Ground-state bootstrap of three coupled Kerr oscillators with one-photon driving

Bosonic modes a, b and c have, with no cut-off on the number of quanta,
  H = a†²a² − a†a − (a† + a) + b†²b² − b†b − (b† + b) + c†²c² − c†c − (c† + c) + 0.25(a†b†a + a†ab) + 0.25(a†c†a + a†ac).
Bound its lowest eigenvalue E₀ on both sides.

Bounds, including derived ones, are rounded outwards (lower ones down, upper ones up). Widths and growth factors come from the printed numbers, and keep two significant digits.

Means are taken in a ground state, averaged over (b, c) → (c, b) and complex conjugation, so they are real. The equations of motion are
  [a, H] = 2a†a² + 0.25b†a + 0.25ab + 0.25c†a + 0.25ac − a − 1
  [b, H] = 2b†b² + 0.25a†a − b − 1
  [c, H] = 2c†c² + 0.25a†a − c − 1
Stationarity, ⟨[O, H]⟩ = 0, gives
  O = a: 2⟨a†a²⟩ + 0.25⟨ab⟩ + 0.25⟨b†a⟩ + 0.25⟨ac⟩ + 0.25⟨c†a⟩ − ⟨a⟩ − 1 = 0
  O = b: 2⟨b†b²⟩ + 0.25⟨a†a⟩ − ⟨b⟩ − 1 = 0
  O = a²: 4⟨a†a³⟩ + 0.5⟨a²b⟩ + 0.5⟨b†a²⟩ + 0.5⟨a²c⟩ + 0.5⟨c†a²⟩ − 2⟨a⟩ = 0
  O = a†b: −2⟨a†b†a²⟩ + 2⟨b†²ab⟩ + 0.25⟨a†a²⟩ − 0.25⟨b†ab⟩ − 0.25⟨b†²a⟩ − 0.25⟨b†ac⟩ − 0.25⟨b†c†a⟩ − ⟨a⟩ + ⟨b⟩ = 0
  O = ab: 2⟨a†a²b⟩ + 2⟨b†ab²⟩ + 0.25⟨a†a²⟩ + 0.25⟨ab²⟩ + 0.25⟨b†ab⟩ + 0.25⟨abc⟩ + 0.25⟨c†ab⟩ − 2⟨ab⟩ − 0.75⟨a⟩ − ⟨b⟩ = 0
No operator lowers the ground energy, so ⟨O†[H, O]⟩ ≥ 0:
  O = a: −2⟨a†²a²⟩ − 0.5⟨a†ab⟩ − 0.5⟨a†ac⟩ + ⟨a†a⟩ + ⟨a⟩ ≥ 0
  O = a†: 2⟨a†²a²⟩ + 0.5⟨a†ab⟩ + 0.5⟨a†ac⟩ + 3⟨a†a⟩ − ⟨a⟩ + 0.5⟨b⟩ + 0.5⟨c⟩ − 1 ≥ 0
  O = b: −2⟨b†²b²⟩ − 0.25⟨a†ab⟩ + ⟨b†b⟩ + ⟨b⟩ ≥ 0
  O = b†: 2⟨b†²b²⟩ + 0.25⟨a†ab⟩ + 3⟨b†b⟩ − ⟨b⟩ − 1 ≥ 0
  O = a†a: ⟨a⟩ ≥ 0
  O = a†b: 2⟨a†²b†a²b⟩ − 2⟨a†b†²ab²⟩ − 0.25⟨a†²a²b⟩ + 0.5⟨a†b†ab²⟩ + 0.5⟨a†b†abc⟩ + 4⟨a†b†ab⟩ − 2⟨b†²b²⟩ + 0.5⟨a†ab⟩ − ⟨b†ab⟩ + 0.5⟨b†b²⟩ + 0.5⟨b†bc⟩ + ⟨b⟩ ≥ 0

By themselves, squares O†O with O above degree 2 add nothing, since their leading terms can't cancel. They count in the rows that impose both ⟨O†O⟩ ≥ 0 and ⟨O†[H, O]⟩ ≥ 0. The table has the least and greatest ⟨H⟩ that the constraints allow, for all O up to a degree, from exactly checked semidefinite duals. The width between them is relative to 1.15, the best upper bound's gain over the best coherent state, whose energy is about −5.201.

constraints | free moments | lower | upper | width | seconds
squares only | 64 | −6.368 | none | — | 0.09
both, degree 2 | 113 | −6.368 | −4.453 | 1.7 | 0.6
both, degree 3 | 416 | −6.351416 | −6.35112 | 2.6×10⁻⁴ | 37

A trial state with 18 oscillator states a mode gives E₀ ≤ −6.351401. With constraints left out at degree 3, each bound's distance from the opposite end of the best interval, [−6.351416, −6.351401], grows by the factor in brackets:

restriction | lower | upper
O above degree 2 only annihilates | −6.364 (×840) | −6.094 (×870)
O above degree 2 has at most one creation operator | −6.3547 (×220) | −6.313 (×130)
no O above degree 2 mixes modes | −6.3531 (×110) | −6.316 (×120)
⟨O†[H, O]⟩ ≥ 0 only to degree 2, stationarity kept | −6.35236 (×64) | −6.328 (×79)
⟨O†O⟩ only to degree 2 | −6.3590 (×510) | −6.288 (×210)

With ⟨H⟩ at most the trial state's energy, the constraints bound other means, beside uncertified values.

mean of | certified at degree 3 | an optimum with squares only
a†a | [0.87364, 0.87369] | 0.88
b†b | [1.22849, 1.22854] | 1.24
a†²a² | [0.33165, 0.33171] | 0.34
a† + a | [1.71849, 1.71854] | 1.71
a†² + a² | [0.93658, 0.93664] | 0.93
a†b + b†a | [1.66746, 1.66756] | 1.65
a†b† + ab | [1.56934, 1.56948] | 1.55
a†b†ab | [1.05435, 1.05445] | 1.08

The best coherent state, rounded to a = 0.8, b = 1 and c = 1, gives E₀ ≤ −5.190. The ratio ⟨a†²a²⟩/⟨a†a⟩² is in [0.4344, 0.4347], so the number distribution is narrower than Poisson's. The variance of a + a† is in [0.7304, 0.7309], below the vacuum's 1. The covariance of a†a and b†b is negative, in [−0.01902, −0.01880].